Exactly solvable pieces for the spin-3/2 Heisenberg model on the square-octagon lattice with the diameters of its octagons, J = (1/2, 1, 1/2)

Spins 3/2 sit on the infinite square-octagon lattice with the diameters of its octagons. Its 2D cell has four sites (A1 to A4), and A4(0,−1) is A4 shifted by (0,−1) cells. Each cell's ten bonds form three symmetry classes:
class 1, J₁ = 1/2: A1–A2, A1–A3, A2–A4, A3–A4 (making squares)
class 2, J₂ = 1: A1–A4(0,−1), A2–A3(1,0) (making dimers)
class 3, J₃ = 1/2: A1–A4(1,−1), A1–A4(−1,−1), A2–A3(1,1), A2–A3(1,−1) (diameters, making chains)
H = Σ J Sᵢ·Sⱼ counts each bond once, with ħ = 1. Bound the ground-state energy per site, e.

Decimal bounds are rounded outwards (lower ones down, upper ones up). Gaps and percentages come from the printed numbers.

Let cₖ be the mean of ⟨S·S⟩ over class k. The classes have 1, 1/2 and 1 bonds per site, so e = (1/2)c₁ + (1/2)c₂ + (1/2)c₃. An operator inequality on a small piece, averaged over its symmetry copies, constrains c₁, c₂ and c₃ in any state. Minimizing e under such constraints gives a lower bound. A piece's sites are numbered as listed, and a sum of spins shares its letter with its quantum number.

Single bonds allow −15/4 ≤ c₁, c₂, c₃ ≤ 9/4, so e ≥ −45/8, with the optimum c = (−15/4, −15/4, −15/4).

Stars.
(a) On the three-arm star {A1, A2, A3, A4(0,−1)}, K = S₂+S₃+S₄ and T = S₁+K give S₁·K = (1/2)T(T+1) − (1/2)K(K+1) − 15/8, with minimum −33/4 at (K, T) = (9/2, 3) (next −27/4 at (7/2, 2), then −21/4 at (5/2, 1)). Its bonds 1–2, 1–3 (class 1) and 1–4 (class 2) give 2c₁ + c₂ ≥ −33/4, which the last optimum's −45/4 violates.
(b) The three-arm star {A1, A4(0,−1), A4(1,−1), A4(−1,−1)} has the levels of (a). Its bonds 1–2 (class 2) and 1–3, 1–4 (class 3) give c₂ + 2c₃ ≥ −33/4, which the last optimum's −45/4 violates.
By (a) and (b), e = (1/4)(2c₁ + c₂) + (1/4)(c₂ + 2c₃) ≥ −33/16 − 33/16 = −33/8, now at c = (−9/4, −15/4, −9/4).

Complete multipartite pieces.
(c) On the square {A1, A4, A2, A3} (opposite corners first), K = S₁+S₂, L = S₃+S₄ and T = K+L give K·L = (1/2)T(T+1) − (1/2)L(L+1) − (1/2)K(K+1), with minimum −12 at (K, L, T) = (3, 3, 0) (next −11 at (3, 3, 1)). Its four bonds of class 1 give 4c₁ ≥ −12, which the last optimum's −9 satisfies.
They gain nothing, as c = (−9/4, −15/4, −9/4) still satisfies all 3 inequalities kept for these pieces. The others are 2c₂ + 2c₃ ≥ −12, from equal weights on the square {A1, A1(1,0), A4(0,−1), A4(1,−1)} (opposite corners first); and 2c₁ + 2c₃ ≥ −12, from equal weights on the square {A1, A2(−1,−1), A3, A4(−1,−1)} (opposite corners first).

Trial states give upper bounds.
Put A3 and A4 down and A1 and A2 up in every cell. Then 2 of 4, 2 of 2 and 4 of 4 bonds are antiparallel, so c = (0, −9/4, −9/4) and e ≤ −9/4 = −2.25.
On each antiparallel bond, with i up and j down, now apply exp(−2iθ SˣᵢSʸⱼ), and write s = sin θ, u = cos θ. These gates commute, and a partner of spin S shortens a site's mean spin by u^(2S). Summing 2S over a site's partners gives m = 12. With g = uᵐ⁻¹, a gated bond's ⟨S·S⟩ is multiplied by gᵢgⱼ + s(gᵢ + gⱼ), and any other's by u^(2S) for each partner that its ends don't share:
  c₁ = −(9/8)u²² + (9/8)u²⁴ − (9/4)su¹¹
  c₂ = −(9/4)u²² − (9/2)su¹¹
  c₃ = −(9/4)u²² − (9/2)su¹¹
At s = 0.11, c ≈ (−0.2434, −2.4309, −2.4309) and e ≤ −2.5526.
Or isolate the bonds {A1, A4(0,−1)} and {A2, A3(1,0)}, repeated in every cell. Rotation-averaged ground states make all other bonds vanish. So e ≤ (−2 × 15/4)/4 = −15/8 = −1.875.

Each row keeps the pieces above it, except in the last column. Gaps run from the exact fractions above to the −2.5526 of the gated state, relative to its magnitude.
pieces added | inequalities kept for these pieces (the strongest for each left side) | e ≥ | gap | e ≥ from these and single bonds
single bonds | 6 | −5.6250 | 120% | −5.6250
stars | 13 | −4.1250 | 62% | −4.1250
complete multipartite pieces | 3 | −4.1250 | 62% | −4.5000
The last column also rests on:
  for complete multipartite pieces, e = (1/8)(4c₁) + (1/4)(2c₂ + 2c₃) ≥ −3/2 − 3 = −9/2
Of the inequalities kept in all rows together, eleven aren't printed above, as no bound in the table needs them.

So −4.1250 ≤ e ≤ −2.5526. The gated state leaves slack 5.3323 in (a) and 0.9573 in (b). Multiplied by 1/4 and 1/4, that is 85% and 15% of the gap of 1.5724. With e ≤ −2.5526, single bonds and the lettered inequalities force −3.000 ≤ c₁ ≤ 0.895; c₂ ≤ 1.645; c₃ ≤ 0.895.

Varying J₃ alone also uses:
  c₁ + 2c₃ ≥ −33/4, from equal weights on the three-arm star {A1, A2, A4(1,−1), A4(−1,−1)}
  c₁ + c₂ + 2c₃ ≥ −21/2, from equal weights on the four-arm star {A1, A2, A4(0,−1), A4(1,−1), A4(−1,−1)}
The bound is then a broken line:
J₃ | optimal c | e ≥
0 to 1 | (−9/4, −15/4, −9/4) | −3 − (9/4)J₃
1 to 2 | (−9/4, −9/4, −3) | −9/4 − 3J₃